A moment hierarchy for spins 1/2 and 3/2 on an elongated hexagonal gyrobicupola

Sites 1…24 have spin s = 3/2; sites 25…36 have spin s = 1/2. H = Σ J Sᵢ·Sⱼ over 72 bonds:
J = 3 on the path 1–2–…–12, the path 13–14–…–24, 1–12, 1–25, 2–25, 3–26, 4–26, 5–27, 6–27, 7–28, 8–28, 9–29, 10–29, 11–30, 12–30, 13–24, 13–36, 14–31, 15–31, 16–32, 17–32, 18–33, 19–33, 20–34, 21–34, 22–35, 23–35, 24–36
J = 1 on 25–26, 25–30, 26–27, 27–28, 28–29, 29–30, 31–32, 31–36, 32–33, 33–34, 34–35, 35–36
J = −1 on 1–13, 2–14, 3–15, 4–16, 5–17, 6–18, 7–19, 8–20, 9–21, 10–22, 11–23, 12–24
It has 1.2×10¹⁸ states and 24 site symmetries. Enclose its ground-state energy E₀.

Bounds are rounded outwards (lower ones down, upper ones up). Gaps and percentages come from the printed bounds.

Luttinger–Tisza. As a matrix, J + diag(μ) ⪰ 0 for μ = 7 on {1…24} and 4.63 on {25…36}. Then H + ½Σ μSᵢ² is a sum of squares, and E₀ ≥ −½Σ μ s(s+1) = −½(24×7×3.75 + 12×4.63×0.75) ≥ −335.84. With s² instead, unentangled states have ⟨H⟩ ≥ −195.95.

Or split H into solvable pieces and their symmetry images, and add up the minima. S(A) sums the spins on the sites A:
  0.5 S₂₅·S(1,2,26,30) ≥ −0.5×(1/2)×(4 + 1) = −1.25 [12 images]
  S₁·S(2,12,25) ≥ −(3/2)×(7/2 + 1) = −6.75 [24 images]
  0.5 S₁·S(12,25) ≥ −0.5×(3/2)×(2 + 1) = −2.25 [24 images]
  0.5 S(1,2,25)² ≥ 0.5×(1/2)×(3/2) = 0.375 [12 images]
  −S₁·S₁₃ ≥ −(3/2)×(3/2) = −2.25 [12 images]
Pairs in several pieces get their full J: 3×1 = 3 on 1–2; 2×1 + 2×0.5 = 3 on 1–12, 1–25; 2×0.5 = 1 on 25–26 (and pairs equivalent by symmetry). Subtract the squares' s(s+1) terms, 6×0.75 + 12×3.75 = 49.5. So E₀ ≥ −12×1.25 − 24×6.75 − 24×2.25 + 12×0.375 − 12×2.25 − 49.5 = −303. Luttinger–Tisza's optimum would make −S₁·S₁₃ ≈ −3.6, below its minimum.

Matrix-product states of spin 0 keeping 10, 30, 100 and 300 multiplets (130 s) certify E₀ ≤ −225.49, −231.73, −233.80 and −234.89. From below, minimize ⟨H⟩ over moments that obey ⟨O†O⟩ ≥ 0 for O in a growing span of operators, and two commutator conditions that any ground state meets. Quadratics are Sᵢ·Sⱼ, Sᵢ×Sⱼ and the symmetric traceless tensors SᵢᵃSⱼᵇ (also with i = j). Gaps are relative to the best trial energy, −234.89:
  the identity and the 36 spins, which is Luttinger–Tisza with the best μ (36 moments, <0.1 s): E₀ ≥ −335.82, gap 43%
  + quadratics on the 72 bonds (478 moments, 0.4 s): E₀ ≥ −244.69, gap 4.2%
  + ⟨[H, Sᵢ·Sⱼ×Sₖ]⟩ = 0 on connected sites, where it needs no new moments (478 moments, 0.3 s): no equation qualifies yet, so no gain
  + ⟨[O†, [H, O]]⟩ ≥ 0 on bonds (487 moments, 0.6 s): E₀ ≥ −244.35, gap 4.0%
So −6.788 ≤ E₀/36 ≤ −6.524. Entanglement gains at least −195.95 + 234.89 = 38.94, and the enclosure's width, 9.46, is 24% of that.

The quadratics gain 91.13 in reaching −244.69. That bound falls to −251.59 (8% of the gain lost) without Sᵢ·Sⱼ, falls to −312.84 (75% of the gain lost) without Sᵢ×Sⱼ and barely changes without the tensors.

Uncertified mean ⟨Sᵢ·Sⱼ⟩ in the last relaxation (trial state in brackets), for 168 of the 630 pairs:
  distance 1: −2.55 (−2.58) on 12 pairs like 1–2, −2.86 (−2.78) on 12 pairs like 1–12, 1.90 (1.85) on 12 pairs like 1–13, −0.31 (−0.21) on 24 pairs like 1–25, −0.39 (−0.38) on 12 pairs like 25–26
  distance 2: 1.91 (1.85) on 24 pairs like 1–3, −2.01 (−1.88) on 24 pairs like 1–14
  distance 3: −1.85 (−1.71) on 12 pairs like 1–4
  distance 4: 1.75 (1.60) on 24 pairs like 1–5
  distance 5: 1.62 (1.50) on 12 pairs like 1–7
The pieces' gap of 29% arises as the trial state's unrounded correlations give 0.5 S₂₅·S(1,2,26,30) ≈ −0.59 against −1.25, S₁·S(2,12,25) ≈ −5.6 against −6.75, 0.5 S₁·S(12,25) ≈ −1.49 against −2.25, 0.5 S(1,2,25)² ≈ 1.12 against 0.375 and −S₁·S₁₃ ≈ −1.85 against −2.25.

With ⟨H⟩ at most the trial energy, quadratics and commutators certify that in any ground state ⟨Sᵢ·Sⱼ⟩, averaged over the 12 pairs like 1–13, is in [0.78, 2.22], out of [−3.75, 2.25]. Likewise S(S+1) ≤ 96.7, so the total spin is at most 9.